Ground-space overlaps and the gap of a 4-state chain with a matrix-product ground state

On an infinite chain with the states |0⟩, |1⟩, |2⟩, |3⟩, Ω has amplitudes ⋯A(s₁)A(s₂)⋯, where
A(0) = [[2,1], [0,1]]
A(1) = [[1,−1], [0,−3]]
A(2) = [[1,−1], [2,1]]
A(3) = [[2,0], [−2,1]]
In H = Σhᵢ, each h projects 2 adjacent sites on the kernel of their density matrix in Ω. Bound the bulk gap Δ.

All bounds are rounded outwards (lower ones down, upper ones up). Percentages come from the printed bounds.

The entries of A(s₁)A(s₂) give the 2-site states that occur in Ω:
(1,1): 4|00⟩ + 2|01⟩ + 4|02⟩ + 2|03⟩ + 2|10⟩ + |11⟩ − |12⟩ + 4|13⟩ + 2|20⟩ + |21⟩ − |22⟩ + 4|23⟩ + 4|30⟩ + 2|31⟩ + 2|32⟩ + 4|33⟩
(1,2): 3|00⟩ − 5|01⟩ − |02⟩ + |03⟩ + 2|11⟩ − 2|12⟩ − |13⟩ + 2|21⟩ − 2|22⟩ − |23⟩ + 2|30⟩ − 2|31⟩ − 2|32⟩
(2,1): 2|02⟩ − 2|03⟩ − 6|12⟩ + 6|13⟩ + 4|20⟩ + 2|21⟩ + 4|22⟩ + 2|23⟩ − 4|30⟩ − 2|31⟩ − 6|33⟩
(2,2): |00⟩ − 3|01⟩ + |02⟩ + |03⟩ − 3|10⟩ + 9|11⟩ − 3|12⟩ − 3|13⟩ + 3|20⟩ − 5|21⟩ − |22⟩ + |23⟩ − |30⟩ − |31⟩ + 3|32⟩ + |33⟩
They span 4 of 16 dimensions. Products of length 1 span all 2×2 matrices and 2 sites have exactly 4 zero-energy states. So on any longer stretch those differ only by their end indices, and Ω is the infinite chain's only one.

Lower bounds. Let εₘ be the least nonzero level of m consecutive terms with open ends. Terms more than 1 apart commute, so their products are ≥ 0, and ‖h‖ ≤ 1. Squaring the block and adding its translates, as Knabe did, then gives Δ ≥ (mεₘ − 1)/(m − 1). Gosset and Mozgunov's weights j(m + 1 − j) on the terms give (25/21)(ε₄ − 1/5) at m = 4. A semidefinite program also finds a γ for which H² − γH splits into positive m-term pieces and positive distant products, so Δ ≥ γ.
m | largest matrix | εₘ ≥ | Knabe | Gosset–Mozgunov | unknowns in the program | γ | seconds
2 | 64 | 0.4665 | none | none | 78 | 0.196 | 0.06
3 | 256 | 0.3737 | 0.0605 | 0.102 | 1830 | 0.2478 | 5
4 | 1024 | 0.3323 | 0.109 | 0.1575 | – | not run | 1

The transfer map E(X) = ΣA(s)XA(s)ᵀ is [[10,0,0,3], [−2,2,−2,3], [−2,−2,2,3], [8,0,0,12]] on X₁₁,X₁₂,X₂₁,X₂₂. From x(x − 4)(x − 6)(x − 16) = 0 its top eigenvalue is λ = 16, with left eigenvector L = diag(4, 3) and right R = [[4,1], [1,8]]. The next in modulus is 6, so the correlation length is 1.02.

Inner products of n-site ground states are entries of Eⁿ:
E²: [[124,0,0,66], [4,8,−8,30], [4,−8,8,30], [176,0,0,168]]
E³: [[1768,0,0,1164], [280,32,−32,372], [280,−32,32,372], [3104,0,0,2544]]
E⁴: [[26992,0,0,19272], [5776,128,−128,5304], [5776,−128,128,5304], [51392,0,0,39840]]
They fix δ = ‖G_XY G_YZ − G_XYZ‖, where G projects on the zero-energy states of adjacent stretches X, Y, Z. Following Fannes, Nachtergaele and Werner, cover the chain by blocks XY of m terms, s = |X| = |Z| sites apart. Each is at least εₘ(1 − G), and those projectors add up to an operator with gap at least 1 − 2δ. Averaging over the s placements gives Δ ≥ (s/m)εₘ(1 − 2δ):
2+1+2 sites: δ ≤ 0.515, no bound
2+2+2 sites: δ ≤ 0.197, Δ ≥ (2/3)·0.3737·0.606 ≥ 0.150
3+2+3 sites: δ ≤ 0.193, Δ ≥ (3/4)·0.3323·0.614 ≥ 0.153
Nachtergaele's martingale method instead sorts an excitation by the leftmost site Z at which it leaves the ground space. If YZ has n sites and m terms, X is infinite and δ√n < 1, then Δ ≥ εₘ(1 − δ√n)²/m:
∞+2+1 sites: δ ≤ 0.184, δ√3 ≤ 0.319, Δ ≥ 0.4665·0.681²/2 ≥ 0.108
∞+3+1 sites: δ ≤ 0.0696, δ√4 ≤ 0.14, Δ ≥ 0.3737·0.86²/3 ≥ 0.0921
∞+4+1 sites: δ ≤ 0.0262, δ√5 ≤ 0.059, Δ ≥ 0.3323·0.941²/4 ≥ 0.0735

One site has density matrix [[68,−38,13,45], [−38,128,−25,−15], [13,−25,62,0], [45,−15,0,62]]/320. A single mode Σₓe^(ikx)(Oₓ − ⟨O⟩)Ω is orthogonal to Ω, so Δ is at most its energy f/S, where f and S are the Fourier sums over all x of ⟨O₀†HOₓ⟩ and of the connected Cₓ = ⟨O₀†Oₓ⟩. Cₓ and S come from unrounded values. The 9 best distinct bounds from the |s⟩⟨t|, with k the best multiple of π/2 or π/3 for each O:
O | ⟨O⟩ | C₀, C₁, C₂ | f | k | S | Δ ≤
|0⟩⟨2| | 13/320 | 0.192, 0.0294, 0.00672 | 0.280 + 0.0113 cos k | 0 | 0.268 | 1.09
|1⟩⟨0| | −19/160 | 0.198, 0.00934, 0.00372 | 0.249 − 0.0326 cos k | 0 | 0.231 | 0.937
|1⟩⟨1| | 2/5 | 6/25, 291/6400, 0.0168 | 0.2990 + 0.004670 cos k | 0 | 0.3846 | 0.790
|1⟩⟨2| | −5/64 | 0.188, 0.00640, 0.0250 | 0.21094 − 0.041201 cos k | 0 | 0.27778 | 0.612
|2⟩⟨0| | 13/320 | 0.211, 0.0294, 0.00672 | 0.305 + 0.00446 cos k | 0 | 0.287 | 1.08
|2⟩⟨1| | −5/64 | 0.394, 0.00640, 0.0250 | 0.551 − 0.0477 cos k | 0 | 0.484 | 1.04
|2⟩⟨3| | 0 | 31/160, 121/5120, 31/4096 | 0.291 + 0.00202 cos k | 0 | 0.261 | 1.13
|3⟩⟨2| | 0 | 31/160, 121/5120, 31/4096 | 0.268 − 0.00347 cos k | 0 | 0.261 | 1.02
|3⟩⟨3| | 31/160 | 0.156, 0.0285, 0.00475 | 0.209 + 0.0220 cos k | 0 | 0.228 | 1.02
Optimizing a plane wave of one tensor that replaces the A's on 1, 2, 3, 4 sites (12, 48, 192, 768 parameters, 4 s) gives Δ ≤ 0.2565, 0.2545, 0.2544, 0.2543 at k = 0.

So 0.2478 ≤ Δ ≤ 0.2543, a width of 2.6% of the upper bound. Overlapping blocks reach 60% of the upper bound, and the martingale method 42%.